Extinction rate of a population with splitting, hopping and pair reproduction

Each site of an infinite chain is empty (0) or holds a particle (1). Strings of adjacent sites change as follows:
1 → 0 at rate 1
010 → 101 at rate 0.5
10 → 01 and 01 → 10 at rate 1 each
110 → 111 and 011 → 111 at rate 0.5 each
Bound the gap α above the empty state: the supremum of the rates at which the mean particle number decays exponentially from every finite start.

Bounds are rounded outwards (lower ones down, upper ones up). Percentages come from the printed bounds.

Let [w] count the occurrences of a pattern w, with * for any site, and let a prime denote the expected rate of change. Empty sites can be eliminated, as in [10] = [1] − [11]. Then
[1]′ = −0.5[1] − 0.5[111]

Lower bounds. These equations need not close. It is enough to find a combination F, at least a multiple of the particle number, with F′ ≤ −γF in every finite configuration; then α ≥ γ.
- F = [1] has F′ = −0.5[1] − 0.5[111]. On the configurations 1, 11, 101, 111, 1001, 1011, 1101, 1111, −F′/F is 0.50, 0.50, 0.50, 0.67, 0.50, 0.50, 0.50, 0.75. In general −F′ − 0.5F = 0.5[111] ≥ 0, so α ≥ 0.5.

Upper bounds. Ending the process once its particles span more than 3 sites only speeds the decay. The shapes 1, 11, 101, 111 then have the generator G = [[−1.5,0,0.5,0], [2,−5,2,1], [2,2,−7,0], [0,2,1,−6]]. The vector f = (6, 6, 4, 3) has −Gf = (7, 7, 4, 2) ≤ 1.17f, so α ≤ 1.17. Widths 2, 4, 6, 9, 12 with f optimized give 1.50, 0.944, 0.719, 0.590, 0.549 (the last in 4 s).

An F with F′ ≥ −γF likewise gives α ≤ γ. Linear programs over the patterns up to each length, verified in integers, give:
length | α ≥ | α ≤ | seconds
1 | 0.500 | 1.00 | 0.2
2 | 0.500 | 0.863 | 0.2
3 | 0.511 | 0.676 | 0.2
4 | 0.522 | 0.611 | 0.2
5 | 0.527 | 0.576 | 0.3
6 | 0.529 | 0.558 | 0.7
8 | 0.530 | 0.542 | 16

So 0.530 ≤ α ≤ 0.542, a width of 2.2% of the upper bound. Counts of single sites reach 92% of the upper bound.